Temple and Schur bounds for Mn₃ as a triangle

All 3 sites are Mn²⁺ (s = 5/2). H = Σ J Sᵢ·Sⱼ over 3 bonds (model values, cm⁻¹):
J = 5 on 1–2
J = 4 on 2–3
J = 3 on 1–3
Bound E(S), the lowest energy of total spin S, and find the ground state's spin.

Bounds are rounded outwards (lower ones down, upper ones up), and the squared elements w and the terms of Schur's sum are rounded up. Errors and differences come from the printed numbers.

With S(…) summing spins, H is H₀ = 3 S₁·S₃ + 4 S(1,3)·S₂ plus V = S₁·S₂. If S(1,3) has spin a, H₀ has Kambe's levels ε = −0.5 a(a+1) + 2 S(S+1) − 43.75. Also S₁·S₂ ≥ −(5/2)×(5/2 + 1) = −8.75.

By Weyl, a sector's nth level is at least its nth ε − 8.75; ρ is this bound for n = 2. Its first Kambe state has ⟨H⟩ = η ≥ E, where each bond of V adds J × projection factors × the dot product of the groups it joins. V's squared elements w to other states follow from 6j symbols, and only nonzero ones are listed. Temple gives E ≥ η − Σw/(ρ − η) if η < ρ. The Schur complement gives E ≥ L if L < ρ and Σ w/(ε − 8.75 − L) ≤ η − L.

S = 3/2, 4 multiplets: a = 4 at ε = −46.25, 3 at −42.25, 2 at −39.25, 1 at −37.25.
  η = −46.25 + 1×(1/2)×(−25/2) = −52.5, and ρ = −51.
  To a = 3 at −42.25: w < 2.679
  Temple: E ≥ −52.5 − 2.679/1.5 ≥ −54.286.
  Schur: L = −53.551 works, as 2.679/2.551 ≤ 1.0502 ≤ 1.051.

S = 1/2, 2 multiplets: a = 3 at ε = −48.25, 2 at −45.25.
  η = −48.25 + 1×(1/2)×(−10) = −53.25, and ρ = −54.
  To a = 2 at −45.25: w = 27/16 = 1.6875
  Temple fails, as η ≥ ρ.
  Schur: L = −54.978 works, as 1.6875/0.978 ≤ 1.7255 ≤ 1.728.

Diagonalization certifies −52.9571 ≤ E(3/2) ≤ −52.9570. Errors from that upper end, relative to η − E ≈ −52.5 + 52.957 = 0.457, with Schur and Ritz keeping the lowest Kambe states exactly:
  Weyl: ≥ −55 (447%)
  Temple: ≥ −54.286 (291%)
  1 state: ≥ −53.551 (130%), ≤ −52.5 (100%)
  2 states: ≥ −53.008 (11%), ≤ −52.917 (8.8%)
  3 states: ≥ −52.9597 (0.59%), ≤ −52.9546 (0.53%)
Second-order perturbation theory, −52.5 − 2.679/4 ≈ −53.170, is too low by 47% of η − E.

For other spins Weyl gives E(5/2) ≥ −50 from a = 5, E(7/2) ≥ −36 from a = 5, E(9/2) ≥ −18 from a = 5, and no less for the rest. So S = 1/2 is lowest, by between −52.9571 + 53.25 = 0.2929 and −52.957 + 54.978 = 2.021 cm⁻¹.